O(5) quantum rotors on the chain

Each site of the infinite chain has a unit vector n with 5 components, whose squared angular momentum L² has levels l(l + 3). A site has 2 neighbours.
H = ½ Σ L_i² − 40 Σ_⟨ij⟩ n_i·n_j.
Bound the ground-state energy per site, e.

Bounds are rounded outwards (lower ones down, upper ones up). Gaps come from the printed bounds.

Write the coupling as −40n·γn, where the matrix γ has 1/2 on bonds. Then −1 ≤ γ ≤ 1, and dropping L² gives e ≥ −40. Next give each bond the share |γ_ij| of its ends' kinetic energy. Its ground state is rotation invariant, and there it is |γ_ij| times the pendulum L² − 80 cos θ, with cos θ = n_i·n_j, which is tridiagonal on the zonal harmonics C_l, since cos θ C_l = ((l + 3)C_(l+1) + l C_(l−1))/(2l + 3). Its off-diagonal entries are negative, so putting any positive numbers in place of the C_l bounds it by the least ratio of a row's value to its C_l. Successive ratios C_l/C_(l−1) = 0.715, 0.607, 0.517, 0.442, 0.38, 0.33, 0.297, 0.341, 1, 1, … give at least −57.24. The shares add up to ½ per site, so e ≥ −28.620.

Completing a square gives L_i² ≥ div F_i − F_i² for any tangent field F_i. For a matrix B = b(γ), let F_i be the part of (Bn)_i tangent to the sphere, and s = n_i·(Bn)_i. Then L_i² ≥ 4(B_ii − s) + s² − (Bn)_i², and s² − 4s ≥ −4. What is left of H is a quadratic form in unit vectors, which its extreme eigenvalue bounds, so
e ≥ 2 tr b − 2 − ½ max(b² + 80γ),
with the trace taken per site and the maximum over −1 ≤ γ ≤ 1. Closed walks give tr γ² = 2/2² = 1/2, tr γ⁴ = 6/2⁴ and tr γ⁶ = 20/2⁶, while tr γ = tr γ³ = tr γ⁵ = 0.
b = 6.88 − 5.81γ has tr b = 6.88 and b² + 80γ = 47.3344 + 0.0544γ + 33.7561γ² ≤ 81.145, so e ≥ −28.813.
b = 8.63 − 5.76γ − 2.12γ² has tr b = 7.57 and b² + 80γ = 74.4769 − 19.4176γ − 3.4136γ² + 24.4224γ³ + 4.4944γ⁴ ≤ 80.563, so e ≥ −27.142.
b = 8.96 − 4.46γ − 2.35γ² − 1.59γ³ has tr b = 7.785 and b² + 80γ = 80.2816 + 0.0768γ − 22.2204γ² − 7.5308γ³ + 19.7053γ⁴ + 7.473γ⁵ + 2.5281γ⁶ ≤ 80.314, so e ≥ −26.587.
The spherical model's b = √(80 − 80γ) has tr b ≥ 8.0522 by Gauss quadrature, so e ≥ −25.896, which is the spin-wave energy less 2, but for rounding and the error of that quadrature.

From above, independent rotors with |ψ|² = exp(κ cos θ) have ⟨cos θ⟩ = m(κ) = I_(5/2)(κ)/I_(3/2)(κ) and energy ½κm − 40m². At κ = 16, m = 0.87917 and e ≤ −23.884. Let h = 80γn. The Jastrow state |ψ|² = exp(½β Σ n·h) has, by parts, the energy (½β − ½)⟨n·h⟩. Take β = 0.21. Its bonds are independent, so ⟨n·h⟩ = 80m(8.4) ≥ 62.239, and e ≤ −24.584. If |ψ|² is the distribution of the directions of correlated Gaussian vectors, the bound is only −22.999.

The table collects the lower bounds, by the degree of b. Gaps to −24.584 are relative to the best trial state's zero-point energy, −24.584 + 40 = 15.416.
method | e ≥ | gap | seconds
single bonds | −28.620 | 26% | –
degree 1 | −28.813 | 27% | 0.003
degree 2 | −27.142 | 17% | 0.005
degree 3 | −26.587 | 13% | 0.007
degree 5 | −26.196 | 10% | 0.01
degree 8 | −26.027 | 9.4% | 0.07
square root | −25.896 | 8.5% | 0.06
So −25.896 ≤ e ≤ −24.584. Second-order perturbation theory gives −(1600)/20 ≈ −80.000, below the proved floor. Spin waves give −40 + 2 × 8.053 ≈ −23.89, above a trial state.

With N components, the coupling scaled as N(N − 1), and the better lower bound's gap relative to the size of the upper bound:
N | factor | e ≥ (bonds) | e ≥ (square root) | e ≤ | state | gap
2 | 0.1 | −3.035 | −2.852 | −2.647 | product | 7.7%
3 | 0.3 | −8.80 | −8.09 | −7.60 | Jastrow | 6.4%
9 | 3.6 | −101.60 | −90.89 | −86.78 | Jastrow | 4.7%
16 | 12 | −335.60 | −298.93 | −288.79 | Gaussian | 3.5%
32 | 49.6 | −1381.00 | −1225.13 | −1204.22 | Gaussian | 1.7%